Casimir bounds for Ni₄Fe as a four-armed star

Sites 1, 3, 4, 5 are Ni²⁺ (s = 1); site 2 is Fe³⁺ (s = 5/2). H = Σ J Sᵢ·Sⱼ over 4 bonds (model values, cm⁻¹):
J = 30 on 1–2
J = 4 on 1–3, 1–4, 1–5
Bound E₀, the lowest of its 486 energies, by splitting H into solvable pieces.

Bounds are rounded outwards (lower ones down, upper ones up). Gaps, the slack and its shares come from the printed numbers.

If H is a sum of pieces, E₀ is at least the sum of their lowest eigenvalues. S(A) sums the spins on the sites A, so S(A)² = Σ s(s+1) + 2Σ Sᵢ·Sⱼ. Two such spins of sizes a and b, coupled to c (written a ⊗ b → c), have S(A)·S(B) = [c(c+1) − a(a+1) − b(b+1)]/2. Images are under the 6 symmetries generated by (4 5) and (3 4).

Minimizing each bond, E₀ ≥ −30×1×(5/2 + 1) − 3×4×1×(1 + 1) = −129. That would need S₁·S(2,3,4,5) = −3.5 − 3×2 = −9.5, below its minimum −6.5.

A star is a site with some of its neighbours. A linear program shares the couplings among stars:
  4 S₁·S(2,3) ≥ −4×1×(7/2 + 1) = −18; likewise S₁·S(2,4) and S₁·S(2,5)
  18 S₁·S₂ ≥ −18×1×(5/2 + 1) = −63
Pairs in several pieces get their full J: 18 + 3×4 = 30 on 1–2 (and pairs equivalent by symmetry). So E₀ ≥ −3×18 − 63 = −117.

Any state's mean energy bounds E₀ from above. A collinear state with 2, 3, 4, 5 down satisfies every bond and gives −75 − 3×4 = −87. In a coupled state Sᵢ acts as gᵢS(A) (projection theorem), with g = 1 at first. Joining A to B adds the energy K times the product S(A)·S(B), where K = Σ J gᵢgⱼ over the bonds between them:
  Align S(3,4,5) to 3: g = 1/3.
  S₁ with S₂, 1 ⊗ 5/2 → 3/2: product (3.75 − 2 − 8.75)/2 = −3.5, K = 30, energy −105; g scales by (2 − 3.5)/3.75 = −2/5 and 7/5.
  S(1,2) with S(3,4,5), 3/2 ⊗ 3 → 9/2: product (24.75 − 3.75 − 12)/2 = 4.5, K = 3×4×(−2/5)×(1/3) = −1.6, energy −7.2.
So E₀ ≤ −105 − 7.2 = −112.2, with S = 9/2.

method | certified E₀ | relative gap to −113.375
4 bonds | ≥ −129.00 | 14%
+ 11 stars | ≥ −117.00 | 3.2%
+ mixtures of S(A)², S(B)², S(A)·S(B) (<0.1 s) | ≥ −117.00 | 3.2%
SDP, ⟨O†O⟩ ≥ 0 for O linear in the spins (4 moments, <0.1 s) | ≥ −149.50 | 32%
SDP, O quadratic (20 moments, <0.1 s) | ≥ −113.398 | 0.020%
collinear | ≤ −87.00 | 23%
coupled | ≤ −112.20 | 1.0%
diagonalization (blocks ≤ 19, <0.1 s) | −113.376 to −113.375 | 0

Uncertified ⟨Sᵢ·Sⱼ⟩, averaged over images, in the ground state (coupled state in brackets): −3.47 (−3.50) on 1–2, −0.78 (−0.60) on 1–3. The last split's slack, −113.375 + 117 = 3.625, divides among its pieces by how far their means in that state (from unrounded correlations) exceed their minima:
piece | mean | minimum | share with images
4 S₁·S(2,3) | −17.00 | −18 | 83%
18 S₁·S₂ | −62.37 | −63 | 17%

Diagonalization finds S = 9/2 for the ground state. It puts other total spins, led by 7/2, above −110.47, so at least 2.905 cm⁻¹ higher.